Extended Bose–Hubbard model on the triangular lattice at fixed chemical potential: moment bootstrap

Each site of the infinite triangular lattice holds any number of bosons, n = b†b. A site has 6 neighbours.
H = −Σ_⟨ij⟩ (b_i†b_j + h.c.) + Σ_⟨ij⟩ n_i n_j + 10 Σ n_i(n_i − 1) − 19 Σ n_i.
Bound e, the lowest energy per site over all particle numbers.

Bounds and proved ranges are rounded outwards (lower ends down, upper ends up). Gaps come from the rounded bounds.

For a first lower bound, dropping (b_i − b_j)†(b_i − b_j) ≥ 0 and n_i n_j ≥ 0 from every bond leaves 10n(n − 1) − 25n on each site. For n = 0, 1, 2, … this convex function starts 0, −25, −30, −15, 20, so e ≥ −30.

Trial states give the upper bounds −17.57 from a mean-field product with ⟨n⟩ = 1.21 and |⟨b⟩| = 0.88; −17.67 from a product of clusters of 4 sites.

The bootstrap works with the moments of a large periodic lattice's ground state, which stays a ground state when averaged over the space group, complex conjugation and the global phase. Let 1 be a neighbour of site 0, and average over the choices. Then
e = −19⟨n⟩ + 10⟨b†²b²⟩ − 6⟨b₀†b₁⟩ + 3⟨n₀n₁⟩.
Minimizing this under constraints that the ground state obeys gives a lower bound. For any operators O, the matrix ⟨O†O′⟩ is positive (positivity), and ⟨[H, O]⟩ = 0 (stationarity). As no O can lower the energy, the matrix G(O, O′) = ½⟨O†[H, O′] + O′†[H, O]⟩ is positive too (stability). For example,
G(b, b) = 19⟨n⟩ − 20⟨b†²b²⟩ + 6⟨b₀†b₁⟩ − 6⟨n₀n₁⟩
G(b†, b†) = −19 + 27⟨n⟩ + 20⟨b†²b²⟩ − 6⟨b₀†b₁⟩ + 6⟨n₀n₁⟩
G(n, n) = 6⟨b₀†b₁⟩
G(b², b²) = 18⟨b†²b²⟩ − 40⟨b†³b³⟩ + 12⟨b₀†²b₀b₁⟩ − 12⟨b₀†²b₁†b₀²b₁⟩
G(b†b², b†b²) = −⟨b†²b²⟩ − 41⟨b†³b³⟩ − 20⟨b†⁴b⁴⟩ + 12⟨b₀†²b₀b₁⟩ − 6⟨b₀†²b₁†b₀²b₁⟩ + 6⟨b₀†³b₀²b₁⟩ − 6⟨b₀†³b₁†b₀³b₁⟩
G(b†², b†²) = −36 + 192⟨n⟩ + 222⟨b†²b²⟩ + 40⟨b†³b³⟩ − 24⟨b₀†b₁⟩ + 48⟨n₀n₁⟩ − 12⟨b₀†²b₀b₁⟩ + 12⟨b₀†²b₁†b₀²b₁⟩
G(b, b†b²) = −⟨b†²b²⟩ − 20⟨b†³b³⟩ + 6⟨b₀†²b₀b₁⟩ − 6⟨b₀†²b₁†b₀²b₁⟩

The first rung is positivity for the operators 1, b₀², b₀³, and b, b† and n on site 0 and its 6 neighbours. Later rungs add stationarity and stability, which grow with the moments in use, and these groups of operators with their adjoints (not counting any that the first rung has):
hops (12 operators): b_i†b_j, n_j on bonds at site 0
far (24 operators): b within two steps
cubics (62 operators): b_i, n_i b_i, n_i b_j, b_i†b_j² on the hops' bonds
pairs (25 operators): b_i², b_i b_j there
quartics (37 operators): b_i†²b_i², b_i†²b_i b_j, n_i n_j there
integers: ⟨O†(n₀ − m)(n₀ − m − 1)O′⟩ is positive, for m = 0…3 and O of degree 2 or less
Each dual certificate is checked in interval arithmetic. Its residual is controlled by a priori bounds ⟨b†ᵏbᵏ⟩ ≤ 2.3, 2.9, 2.4, 1.4, … for k = 1, 2, …, which follow from G(bᵏ, bᵏ) ≥ 0.

Each row keeps the earlier constraints. Where there was a choice, the first column shows the gap that each candidate would leave, and the best was taken. Gaps to −17.67 are relative to the size of the best trial state's hopping energy, which is 4.73.
gap if added | added | moments | largest matrix | e ≥ | gap | seconds (other candidates excluded)
– | first rung | 9 | 8 | −23.56 | 125% | 0.03
– | stationarity and stability | 24 | 8 | −23.56 | 125% | 0.03
hops 29%, far 125%, cubics 36%, pairs 125%, quartics 92%, integers 92% | hops | 82 | 20 | −19.04 | 29% | 0.05
far 29%, cubics 22%, pairs 24%, quartics 15%, integers 29% | quartics | 206 | 57 | −18.40 | 15% | 0.3
far 15%, cubics 15%, pairs 15%, integers 15% | cubics | 591 | 57 | −18.36 | 15% | 2
far 12%, pairs 15%, integers 14% | far | 858 | 57 | −18.26 | 12% | 4
pairs 12%, integers 12% | integers | 858 | 57 | −18.25 | 12% | 4
– | pairs | 859 | 57 | −18.24 | 12% | 5
The last rung has 41 stationarity equations. Its gap is 24% without stability, 18% without hops, 15% without cubics, 14% without quartics, 14% without far and still 12% without any one of integers, pairs or stationarity.

Some optimal moments of the first and last rungs follow. They are uncertified, and quantities at an optimum use their unrounded values. Extremizing a moment on the last rung, with the energy held below the best trial state's, proves a range for it. A dash marks a first-rung moment that isn't in e, or a range that wasn't calculated.
moment | first rung | last rung | proved range
⟨n⟩ | 1.35 | 1.23 | 1.08 to 1.34
⟨b†²b²⟩ | 0.47 | 0.58 | 0.27 to 0.82
⟨b₀†b₁⟩ | 1.35 | 0.85 | 0.52 to 1.00
⟨n₀n₁⟩ | 1.812 | 1.452 | –
⟨b†³b³⟩ | – | 0.066 | –
At the last optimum, G(b, b†b²)² ≤ G(b, b) G(b†b², b†b²) reads 1.27² ≤ 8.09 × 1.93. The density is strictly between 1 and 2, which excludes a Mott insulator of integer filling. In all, −18.24 ≤ e ≤ −17.67. Fitted to the last rung's moments, the operator A ≈ b₀ + 1.91n₀b₀ − 0.37 Σ_j b_j + 0.08n₀ Σ_j b_j − 0.18 Σ_j n_j b_j has ⟨A†A⟩ = 0.0034 before rounding, against 1.2 for its first term alone, so its square is a nearly tight constraint.

With stationarity, stability, hops, quartics and cubics added, at other chemical potentials:
coefficient of Σ n | e ≥ | trial state's e | ⟨n⟩
−9 | −7.91 | −7.27 | 0.72 to 1.03
−14 | −12.70 | −12.05 | 0.88 to 1.18
−24 | −25.06 | −24.25 | 1.25 to 1.60
−29 | −32.80 | −31.87 | 1.45 to 1.80